The magnetization curve of a spin-(½, ½, 3/2, ½) Heisenberg strip with four sites, one pentagon and one pendant spin per cell

Each cell n ∈ ℤ has spins aₙ, bₙ, cₙ and dₙ of lengths ½, ½, 3/2 and ½ (ħ = 1), and

H = H₀ − h Sᶻ_total, with H₀ = Σₙ [aₙ·bₙ + aₙ·cₙ + cₙ·bₙ₊₁ + bₙ·aₙ₊₁ + cₙ·dₙ].

Bound M, the ground state's Sᶻ per cell, for h ≥ 0.

Bounds on energies, M and h are rounded outwards (lower ones down, upper ones up). Widths come from the printed bounds.

Let e(h) be the ground-state energy per cell. At h = 0.6, the translates of

K = a₂·b₂ + a₂·c₂ + c₁·b₂ + b₁·a₂ + c₁·d₁ − 0.6 aᶻ₂ − 0.6 bᶻ₂ − 0.4 cᶻ₁ − 0.2 cᶻ₂ − 0.6 dᶻ₁

add up to H. The lowest sectors of K begin at −4.176 for total Sᶻ = −1 (46 states), −4.253 for 0 (52), −4.304 for 1 (46) and −4.3091 for 2 (32). So e(0.6) ≥ −4.310.

Below, L ≤ e comes in the same way from clusters of up to ten spins, with optimized weights. These are separate certificates, which are not printed, and L(0.6) = −3.98 improves on the bound from K. A matrix-product state with ⟨H₀⟩ ≤ ε and magnetization m (both rounded safely) gives e ≤ U = ε − hm, rounded up. Reversing all spins shows that M ≥ 0 for h > 0. A ground state at h is a trial state at h′, so (h′ − h)M ≤ U(h) − L(h′), and the best h′ on each side gives the last column. A cluster certificate proves M = 3 for h > 3.869.

h | ε | m | U | L | proved M
0 | −3.874 | 0 | −3.874 | −3.927 | within ±0.18
0.3 | −3.874 | 0 | −3.874 | −3.937 | 0 to 0.36
0.6 | −3.8739 | 0 | −3.8739 | −3.98 | 0 to 0.66
0.9 | −3.5252 | 0.4419 | −3.9229 | −4.1 | 0 to 0.97
1.2 | −3.2257 | 0.7276 | −4.0988 | −4.264 | 0.19 to 1.21
1.5 | −2.8734 | 1 | −4.3734 | −4.5 | 0.45 to 1.44
1.8 | −2.8734 | 1 | −4.6734 | −4.822 | 0.68 to 1.67
2.1 | −1.9777 | 1.4683 | −5.0611 | −5.236 | 0.93 to 1.92
2.4 | −1.3681 | 1.7397 | −5.5433 | −5.67 | 1.20 to 2.13
2.7 | −0.7083 | 2 | −6.1083 | −6.213 | 1.46 to 2.29
3 | −0.3641 | 2.1161 | −6.7124 | −6.819 | 1.73 to 2.43
3.3 | 0.3821 | 2.3534 | −7.3841 | −7.483 | 1.95 to 2.61
3.6 | 1.1081 | 2.5642 | −8.123 | −8.168 | 2.17 to 2.76
3.9 | 2.75 | 3 | −8.95 | −8.95 | 3

The trial states stay at m ≈ 0 from h = 0 to 0.6, but with U − L up to 0.1061 there, M is held only loosely. The trial state at h = 0 has, averaged over n, ⟨aₙ·bₙ⟩ = −0.111, ⟨aₙ·cₙ⟩ = −1.191, ⟨cₙ·bₙ₊₁⟩ = −1.191, ⟨bₙ·aₙ₊₁⟩ = −0.133 and ⟨cₙ·dₙ⟩ = −1.248.

The trial states stay at m ≈ 1 (1/3 of saturation) from h = 1.5 to 1.8, but with U − L up to 0.1486 there, M is held only loosely. The trial state at h = 1.5 has, averaged over n, ⟨aᶻₙ⟩ = 0.084, ⟨bᶻₙ⟩ = 0.086, ⟨cᶻₙ⟩ = 0.674, ⟨dᶻₙ⟩ = 0.157, ⟨aₙ·bₙ⟩ = −0.121, ⟨aₙ·cₙ⟩ = −0.879, ⟨cₙ·bₙ₊₁⟩ = −0.874, ⟨bₙ·aₙ₊₁⟩ = −0.182 and ⟨cₙ·dₙ⟩ = −0.818.

At h = 0.3, the rows 0 and 0.6 give (−3.927 + 3.874)/0.3 ≤ M ≤ (−3.874 + 3.98)/0.3. That interval depends on the cluster (a run of sites in the order a₁, b₁, c₁, d₁, a₂, …) as follows. The row b₁…c₂ beats the −4.310 of K on the same cluster, because K has simple weights in place of the optimal ones.

best of up to three clusters of each length, by the sum of both L | L(0) | L(0.6) | M(0.3) | width, as a part of saturation | time
b₁…c₂ | −4.146 | −4.303 | 0 to 1.43 | 48% | 0.09 s
a₁…c₂ | −4.057 | −4.123 | 0 to 0.83 | 28% | 0.1 s
a₁…d₂ | −4.037 | −4.112 | 0 to 0.80 | 27% | 0.3 s
a₁…a₃ | −3.953 | −4.005 | 0 to 0.44 | 15% | 0.6 s
first table (up to 10 spins) | −3.927 | −3.98 | 0 to 0.36 | 12% | 1 s

The rounded table can't prove an exactly flat plateau, but it limits how wide one can be. A state of magnetization M has ⟨H₀⟩ ≥ L + hM for every row of the first table. To be a ground state it must lie at or below every trial energy, which is possible only between the fields listed here for chosen values of M.

M | ⟨H₀⟩ ≥ | lowest h | highest h
0 | −3.927 | 0 | (−3.5252 + 3.927)/0.4419 ≤ 0.91
1 | −3 | (−3 + 3.5252)/(1 − 0.4419) ≥ 0.94 | (−1.9777 + 3)/(1.4683 − 1) ≤ 2.19
2 | −0.813 | (−0.813 + 1.9777)/(2 − 1.4683) ≥ 2.19 | (0.3821 + 0.813)/(2.3534 − 2) ≤ 3.39